Li₃H⁹⁺ as a flat trigonal pyramid: a lower bound from the local energy, built term by term

An electron moves around these fixed nuclei, with positions (x, y, z) in bohr:
  1: charge 1 at (0, 0, 0.47)
  2: charge 3 at (1.1, 0, −0.01)
  3: charge 3 at (−0.55, 0.96, −0.01)
  4: charge 3 at (−0.55, −0.96, −0.01)
E is the ground-state energy. In atomic units, without the constant repulsion between the nuclei, H = −∇²/2 + V, where V is the sum over the nuclei of −(charge)/(distance from the nucleus). Write Δ for ∇².
A variational calculation with many Gaussians gives E ≈ −8.9446 (computed). The task is to prove a lower bound without a basis set.

Terms that are alike share a coefficient, and are written as sums:
  Σ is over all the nuclei
  Σ_A is over nucleus 1
  Σ_B is over nuclei 2, 3 and 4
  Σ_K is over the pairs (1, 2), (1, 3) and (1, 4), 1.2 apart
Inside a sum, a is the electron's distance from the first nucleus and b from the second. So |∇a| = 1 and Δa = 2/a, and c = ∇a·∇b is the cosine of the angle between the directions to the two nuclei. Also r² = x² + y² + z².

The local energy of φ = exp(−S) is
  W = Hφ/φ = V + ΔS/2 − |∇S|²/2.
For any state ψ, integration by parts gives ⟨ψ|H − W|ψ⟩ = ∫|∇ψ − ψ∇φ/φ|²/2 ≥ 0, so E ≥ inf W (Barta's inequality). Here S must be finite inside the region. It may have cusps, but no kink across a surface, which would add a delta function to W. W is concave in the coefficients of S, so optimizing them is a convex problem with one constraint for each configuration, and only a few constraints are active. Adding a multiple of f to S changes W at the rate Δf/2 − ∇S·∇f. It can raise the best bound by at most its coefficient times the sum of these rates, weighted by the active constraints' Lagrange multipliers. Limits are for ε → 0⁺. Where W diverges, the constraint is that its leading coefficient is not negative, and the rates are those of that coefficient. The rates use the printed coefficients. Multipliers and optimized values are only computed. The multipliers add up to 1, apart from those where W diverges, and negligible ones are left out. “Proved” means that W ≥ the bound was verified for all configurations by interval arithmetic on boxes, with 1/r as a coordinate far away, and with each pole bounded through its coefficient. Proved bounds are rounded down, and the gaps and their percentages come from the bounds and E as printed.

Start with S = α Σ_A(a) + β Σ_B(a), a product of orbitals on all the nuclei. W's poles at the nuclei must not be negative, so α ≥ 1 and β ≥ 3. But far away all the ∇a are parallel, so |∇S|² tends to at least 100, and the best bound is only −50. S needs each cusp only near its own nucleus.

Each new term comes from a scan of simple ones, with additive constants sized from the variational calculation. Every candidate in turn is added, with all the coefficients roughly optimized, and one is picked by how close its bound comes to the computed E, with a penalty for a long formula. The other candidates shown are sampled afterwards, favouring those that gain, but leaving out any that beat it or nearly tie. Pairs of the candidates shown are tried too, though some may be skipped. A pair is kept only if it looks clearly better than those tried that include the term picked and have no tiny coefficient. The search also tries dropping a term that it added earlier, or changing any additive constant in it. These tries are reported only when they are adopted.

Round 1. About 150 candidates are tried for a term γf, including these:
  f = Σ_K((a − b)⁴), Δf = Σ_K(8(a − b)³/a − 8(a − b)³/b + 24(1 − c)(a − b)²).
  f = z/√(0.1 + r²), Δf = 3r²z/((0.1 + r²)²√(0.1 + r²)) − 5z/((0.1 + r²)√(0.1 + r²)).
  f = 1/(1 + r²), Δf = 8r²/(1 + r²)³ − 6/(1 + r²)².
  f = √(0.3 + r²), Δf = 3/√(0.3 + r²) − r²/((0.3 + r²)√(0.3 + r²)).
  f = ln(0.2 Σ_A(exp(−1.5a)) + Σ_B(exp(−1.5a))).
  f = √(1 + r²), Δf = 3/√(1 + r²) − r²/((1 + r²)√(1 + r²)).
With all the coefficients optimized again:
  f | best γ | bound
  Σ_K((a − b)⁴) | −0.27 | −15.63
  z/√(0.1 + r²) | no gain (meaning under about 1% of what is left to gain)
  1/(1 + r²) | no gain
  √(0.3 + r²) | −5.2 | −14.51
  ln(0.2 Σ_A(exp(−1.5a)) + Σ_B(exp(−1.5a))) | −2.4 | −9.30
  √(1 + r²) | −7.8 | −11.48
Keep ln(0.2 Σ_A(exp(−1.5a)) + Σ_B(exp(−1.5a))), so that S = α Σ_A(a) + β Σ_B(a) + γ ln(0.2 Σ_A(exp(−1.5a)) + Σ_B(exp(−1.5a))).
With γ = −2.4, β = −0.06 and α = 0.08, E ≥ −9.32 is proved, which leaves a gap of 0.38 to the computed E.
At the optimum, the active constraints are:
  (1) (1.04, 0, −0.27), 0.27 from nucleus 2: multiplier 0.59
  (2) (0, 0, 0.75), 0.28 from nucleus 1: multiplier 0.41

Round 2. About 150 candidates are tried for a term δf, including these:
  f = Σ_K((a − b)²/(a + b)²), Δf = Σ_K(4(a − b)/(a(a + b)²) − 4(a − b)/(b(a + b)²) + 4(1 − c)/(a + b)² − 4(a − b)²/(a(a + b)³) − 4(a − b)²/(b(a + b)³) + 12(1 + c)(a − b)²/(a + b)⁴).
  f = Σ_K(ln(1 + ab)), Δf = Σ_K(2a/(b(1 + ab)) + 2b/(a(1 + ab)) + 2c/(1 + ab) − a²/(1 + ab)² − b²/(1 + ab)² − 2abc/(1 + ab)²).
  f = ln(0.7 Σ_A(exp(−3a)) + Σ_B(exp(−3a))).
  f = ln(0.7 Σ_A(exp(−4a)) + Σ_B(exp(−4a))).
With all the coefficients optimized again:
  f | rates at (1), (2) | weighted sum | best δ | bound
  Σ_K((a − b)²/(a + b)²) | 1.1, 0.39 | 0.81 | 0.012 | −9.30
  Σ_K(ln(1 + ab)) | −0.73, 2.5 | 0.59 | 0.090 | −9.27
  ln(0.7 Σ_A(exp(−3a)) + Σ_B(exp(−3a))) | −1.9, −2.1 | −2.0 | −0.13 | −9.18
  ln(0.7 Σ_A(exp(−4a)) + Σ_B(exp(−4a))) | −3.0, −3.9 | −3.4 | −0.066 | −9.17
Keep ln(0.7 Σ_A(exp(−4a)) + Σ_B(exp(−4a))), so that S = α Σ_A(a) + β Σ_B(a) + γ ln(0.2 Σ_A(exp(−1.5a)) + Σ_B(exp(−1.5a))) + δ ln(0.7 Σ_A(exp(−4a)) + Σ_B(exp(−4a))).
With δ = −0.07, γ = −2.13, β = 0 and α = 0.02, E ≥ −9.18 is proved, which leaves a gap of 0.24.
At the optimum, the active constraints are:
  (1) (1.12, 0, 0.31), 0.32 from nucleus 2: multiplier 0.48
  (2) (0.02, 0, −0.22), 0.69 from nucleus 1: multiplier 0.28
  (3) (1.11, 0, −0.28), 0.27 from nucleus 2: multiplier 0.24

Round 3. About 140 candidates are tried for a term ηf, including these:
  f = Σ_K(ln(1 + (a − b)²)), Δf = Σ_K(4(a − b)/(a(1 + (a − b)²)) − 4(a − b)/(b(1 + (a − b)²)) + 4(1 − c)/(1 + (a − b)²) + 8(a − b)²(c − 1)/(1 + (a − b)²)²).
  f = ln(Σ(1/(3 + a))), for which, with m for the sum, ∇m = Σ((−1/(3 + a)²)∇a), Δm = Σ(2/(3 + a)³ − 2/(a(3 + a)²)) and Δf = Δm/m − |∇m|²/m².
  f = ln(Σ(exp(−3a))), for which, with m for the sum, ∇m = Σ((−3 exp(−3a))∇a), Δm = Σ((9 − 6/a) exp(−3a)) and Δf = Δm/m − |∇m|²/m².
  f = ln(0.7 Σ_A(exp(−1.5a)) + Σ_B(exp(−1.5a))).
  f = ln(Σ(1/(1 + a²))), for which, with m for the sum, ∇m = Σ((−2a/(1 + a²)²)∇a), Δm = Σ(8a²/(1 + a²)³ − 6/(1 + a²)²) and Δf = Δm/m − |∇m|²/m².
  f = ln(30 Σ_A(exp(−4a)) + Σ_B(exp(−4a))).
  f = √(1 + r²).
With all the coefficients optimized again:
  f | rates at (1), (2), (3) | weighted sum | best η | bound
  Σ_K(ln(1 + (a − b)²)) | −1.5, 3.5, 0.029 | 0.27 | 0.057 | −9.160
  ln(Σ(1/(3 + a))) | 0.047, −0.090, 0.10 | 0.021 | 3.1 | −9.119
  ln(Σ(exp(−3a))) | 0.22, 1.2, −1.4 | 0.11 | no gain
  ln(0.7 Σ_A(exp(−1.5a)) + Σ_B(exp(−1.5a))) | 0.24, 0.033, −0.13 | 0.093 | 0.15 | −9.160
  ln(Σ(1/(1 + a²))) | −0.26, −0.23, −0.082 | −0.21 | −0.21 | −9.134
  ln(30 Σ_A(exp(−4a)) + Σ_B(exp(−4a))) | 2.8, −1.2, 1.3 | 1.3 | 0.0062 | −9.165
  √(1 + r²) | −0.34, 1.2, −0.19 | 0.13 | 0.73 | −9.132
Keep ln(Σ(1/(3 + a))), so that S = α Σ_A(a) + β Σ_B(a) + γ ln(0.2 Σ_A(exp(−1.5a)) + Σ_B(exp(−1.5a))) + δ ln(0.7 Σ_A(exp(−4a)) + Σ_B(exp(−4a))) + η ln(Σ(1/(3 + a))).
With η = 3, δ = −0.06, γ = −2.3, β = 0.125 and α = 0.184, E ≥ −9.123 is proved, which leaves a gap of 0.18.

Round 4. About 140 candidates are tried for a term ζf, including these:
  f = Σ_K(ab/(a + b)), Δf = Σ_K(2a/(b(a + b)) + 2b/(a(a + b)) + 2c/(a + b) − 2a(2 + c)/(a + b)² − 2b(2 + c)/(a + b)² + 4ab(1 + c)/(a + b)³).
  f = z/(0.3 + r²), Δf = 8r²z/(0.3 + r²)³ − 10z/(0.3 + r²)².
  f = Σ_A(√(0.1 + a²)), Δf = Σ_A(3/√(0.1 + a²) − a²/((0.1 + a²)√(0.1 + a²))).
  f = √(0.1 + r²), Δf = 3/√(0.1 + r²) − r²/((0.1 + r²)√(0.1 + r²)).
  f = √(1 + r²).
  f = ln(Σ(exp(−3a))).
  f = z/(1 + r²), Δf = 8r²z/(1 + r²)³ − 10z/(1 + r²)².
With all the coefficients optimized again:
  f | best ζ | bound
  Σ_K(ab/(a + b)) | −0.058 | −9.111
  z/(0.3 + r²) | 0.0072 | −9.109
  Σ_A(√(0.1 + a²)) | 0.080 | −9.113
  √(0.1 + r²) | 0.020 | −9.105
  √(1 + r²) | 0.56 | −9.083
  ln(Σ(exp(−3a))) | −0.068 | −9.110
  z/(1 + r²) | 0.069 | −9.104
Keep √(1 + r²), so that S = α Σ_A(a) + β Σ_B(a) + γ ln(0.2 Σ_A(exp(−1.5a)) + Σ_B(exp(−1.5a))) + δ ln(0.7 Σ_A(exp(−4a)) + Σ_B(exp(−4a))) + η ln(Σ(1/(3 + a))) + ζ√(1 + r²).
With ζ = 0.6, η = 3, δ = −0.06, γ = −2.51, β = −0.177 and α = 0.187, E ≥ −9.085 is proved, which leaves a gap of 0.14.
At the optimum, the active constraints are:
  (1) (0.78, 0, 0.55), 0.64 from nucleus 2: multiplier 0.44
  (2) (1.06, 0, −0.25), 0.24 from nucleus 2: multiplier 0.42
  (3) (0, 0, 1), 0.53 from nucleus 1: multiplier 0.13
  (4) (−0.6/ε, 0.8/ε, 0), far away: multiplier 0.01
  (5) (1.1 + ε, 0, −0.01), on nucleus 2: εW → β − 1.31γ − 3.97δ − 0.114η − 3 (to three digits), multiplier 0.23

Round 5. About 130 candidates are tried for a term κf, including these:
  f = Σ_B(ln(1 + a²)), Δf = Σ_B(6/(1 + a²) − 4a²/(1 + a²)²).
  f = Σ_A(√(1 + a²)), Δf = Σ_A(3/√(1 + a²) − a²/((1 + a²)√(1 + a²))).
  f = Σ_K((a − b)⁴).
  f = 1/Σ(a), for which, with m for the sum, ∇m = Σ((1)∇a), Δm = Σ(2/a) and Δf = 2|∇m|²/m³ − Δm/m².
  f = Σ_A(ln(0.5 + a)), Δf = Σ_A(2/(a(0.5 + a)) − 1/(0.5 + a)²).
One more from the sample is left out, because its weighted sum of rates is unreliable.
With all the coefficients optimized again:
  f | rates at (1), (2), (3), (4), (5) | weighted sum | best κ | bound
  Σ_B(ln(1 + a²)) | −0.563, 1.36, −3.61, 0, 0 | −0.15 | no gain
  Σ_A(√(1 + a²)) | 0.93, −0.60, −0.049, −4.3, 0 | 0.11 | 0.21 | −9.063
  Σ_K((a − b)⁴) | −3.6, 2.2, 7.3, 0, −6.9 | −1.3 | −0.0027 | −9.081
  1/Σ(a) | 0.039, 0.040, 0.25, 0, −0.040 | 0.057 | 0.96 | −9.049
  Σ_A(ln(0.5 + a)) | 0.56, −0.67, −1.3, 0, 0 | −0.20 | −0.13 | −9.067
Keep 1/Σ(a), so that S = α Σ_A(a) + β Σ_B(a) + γ ln(0.2 Σ_A(exp(−1.5a)) + Σ_B(exp(−1.5a))) + δ ln(0.7 Σ_A(exp(−4a)) + Σ_B(exp(−4a))) + η ln(Σ(1/(3 + a))) + ζ√(1 + r²) + κ/Σ(a).
With κ = 1, ζ = 0.6, η = 2, δ = −0.046, γ = −2.48, β = −0.157 and α = 0.148, E ≥ −9.052 is proved, which leaves a gap of 0.11.

So far, S = 0.148 Σ_A(a) − 0.157 Σ_B(a) − 2.48 ln(0.2 Σ_A(exp(−1.5a)) + Σ_B(exp(−1.5a))) − 0.046 ln(0.7 Σ_A(exp(−4a)) + Σ_B(exp(−4a))) + 2 ln(Σ(1/(3 + a))) + 0.6√(1 + r²) + 1/Σ(a)
gives E ≥ −9.052. The gap is 1.2% of the binding energy, −E.

The search went further. Those steps are left out, as each gained little or was not proved, but they did lead to a better bound. The best one proved is E ≥ −9.037, which leaves a gap of 0.092, and comes from
  S = 0.167 Σ_A(a) − 0.182 Σ_B(a) − 2.5 ln(0.2 Σ_A(exp(−1.5a)) + Σ_B(exp(−1.5a))) − 0.054 ln(0.7 Σ_A(exp(−4a)) + Σ_B(exp(−4a))) + 2.3 ln(Σ(1/(3 + a))) + 0.66√(1 + r²) + 1/Σ(a) − 0.06(x³ − 3xy²)/(1 + r²)³.